Is Seidl's plan optimal for three electrons with a softened Coulomb repulsion?

On a continuous line, the unit cells from x = 0 to 11 have constant densities ρ = A 0.1, B 0.1, C 0.1, D 0.15, E 0.2, F 0.3, G 0.45, H 0.65, J 0.45, K 0.3, L 0.2. Pairs at distance d repel with w = 1/√(d² + 4). V is the least mean repulsion of any plan, a joint distribution of the 3 positions with density ρ.

Bounds on V are rounded outwards (lower ones down, upper ones up), and percentages come from the printed numbers. Numbers after “at least” are rounded down, and those after “within” up, as is the constant κ.

With ∫xρ = 20.1 and ∫x²ρ = 153.300, the mean d² of a pair is at most (153.300 − 404.01/3) = 18.63, which would need a fixed centre of mass. As w is falling and convex in d², V ≥ 0.630.

The running totals of ρ are 0.1, 0.2, 0.3, 0.45, 0.65, 0.95, 1.4, 2.05, 2.5, 2.8, 3. Seidl's plan puts particles where they reach t, t + 1 and t + 2, for t uniform in (0, 1), moving linearly through
t | positions | repulsion, at the unrounded positions
0 | 0, 6.11, 7.92 | 0.648
0.05 | 0.5, 6.22, 8 | 0.668
0.1 | 1, 6.33, 8.11 | 0.685
0.2 | 2, 6.56, 8.33 | 0.725
0.3 | 3, 6.78, 8.56 | 0.777
0.4 | 3.67, 7, 8.78 | 0.813
0.45 | 4, 7.08, 8.89 | 0.832
0.5 | 4.25, 7.15, 9 | 0.845
0.65 | 5, 7.38, 9.5 | 0.868
0.8 | 5.5, 7.62, 10 | 0.868
0.95 | 6, 7.85, 10.75 | 0.845
1 | 6.11, 7.92, 11 | 0.832
Integrating over t gives V ≤ 0.803415. The plan would be optimal if w were convex in d, but w is concave below d ≈ 1.41. The tangent at d = 2.55 stays under w down to 0, and using it on that stretch makes w convex and gives V ≥ 0.797924. The two differ because neighbours come within 1.78.

A plan on cell centres becomes a continuous one, with the same distances, when all particles slide together across their cells. This one gives V ≤ 0.8130:
probability | cells | d | repulsion, rounded
0.1 | AGJ | 6, 8, 2 | 0.1581 + 0.1213 + 0.3536 = 0.6330
0.1 | BGJ | 5, 7, 2 | 0.1857 + 0.1374 + 0.3536 = 0.6767
0.1 | CGJ | 4, 6, 2 | 0.2236 + 0.1581 + 0.3536 = 0.7353
0.1 | DGJ | 3, 5, 2 | 0.2774 + 0.1857 + 0.3536 = 0.8167
0.05 | DHH | 4, 4, 0 | 0.2236 + 0.2236 + 0.5000 = 0.9472
0.05 | EHJ | 3, 4, 1 | 0.2774 + 0.2236 + 0.4472 = 0.9482
0.15 | EHK | 3, 5, 2 | 0.2774 + 0.1857 + 0.3536 = 0.8167
0.15 | FHK | 2, 4, 2 | 0.3536 + 0.2236 + 0.3536 = 0.9308
0.15 | FHL | 2, 5, 3 | 0.3536 + 0.1857 + 0.2774 = 0.8167
0.05 | GHL | 1, 4, 3 | 0.4472 + 0.2236 + 0.2774 = 0.9482

For a lower bound, take any plan and round each coordinate up or down at random, independently and without bias, to a mesh of spacing h. That adds a variance of h²/6 on average, so if w″ ≤ κ the repulsion rises by at most κh²/6 for each pair, or κh²/2 in all. Here w″ peaks at d² = 6, and κ = 0.0253 suffices. Whatever the plan, each cell's weight goes equally to its ends, giving node occupations m. So for any potential u on the nodes, the rounded plan costs at least the mesh bound, Σmu + min(repulsion − Σu), minimized over all their configurations. For h = 1, with an optimal u rounded:
x = 0, 1, 2, 3, 4, 5, 6, 7, 8, 9, 10, 11: m = 0.05, 0.1, 0.1, 0.125, 0.175, 0.25, 0.375, 0.55, 0.55, 0.375, 0.25, 0.1; u = 0, 0.0437, 0.1023, 0.1678, 0.2492, 0.3633, 0.4774, 0.5331, 0.5331, 0.4119, 0.2978, 0.1837
Rounded down, Σmu is 1.18272 and the minimum is −0.37761, with particles at 4, 7 and 9.

Finer meshes, with upper bounds from sliding plans across cells of side h (the best of which stands for V in gap/V), give
h | nodes | mesh bound | κh²/2, rounded up | V ≥ | V ≤ | gap/V | time
1 | 12 | 0.8051 | 0.0127 | 0.7924 | 0.8130 | 2.6% | <0.01 s
1/2 | 23 | 0.8035 | 0.0032 | 0.8003 | 0.8070 | 0.83% | <0.01 s
1/4 | 45 | 0.80324 | 0.00080 | 0.80244 | 0.80439 | 0.24% | 0.02 s
1/8 | 89 | 0.80339 | 0.00020 | 0.80319 | 0.80365 | 0.057% | 0.05 s
1/16 | 177 | 0.803415 | 0.000050 | 0.803365 | 0.803472 | 0.013% | 0.3 s
1/32 | 353 | 0.803408 | 0.000013 | 0.803395 | 0.803431 | 0.0045% | 3 s

The best of these bounds are 0.803395 ≤ V ≤ 0.803415, so Seidl's plan is within 0.0025%, but not proved optimal. Changing the range in w = 1/√(d² + s), and taking the better of the mesh h = 1/16 and the bounds from Seidl's plan:
s | V ≥ | V ≤ | Seidl's plan | which is
0.25 | 1.0147 | 1.0148 | 1.0148 | optimal, as the tangent at d = 0.64 leaves w unchanged at all its distances
1 | 0.9551 | 0.9552 | 0.9552 | optimal, as the tangent at d = 1.28 leaves w unchanged at all its distances
9 | 0.669354 | 0.669400 | 0.670409 | too high by at least 0.15%
36 | 0.42401 | 0.42404 | 0.42791 | too high by at least 0.91%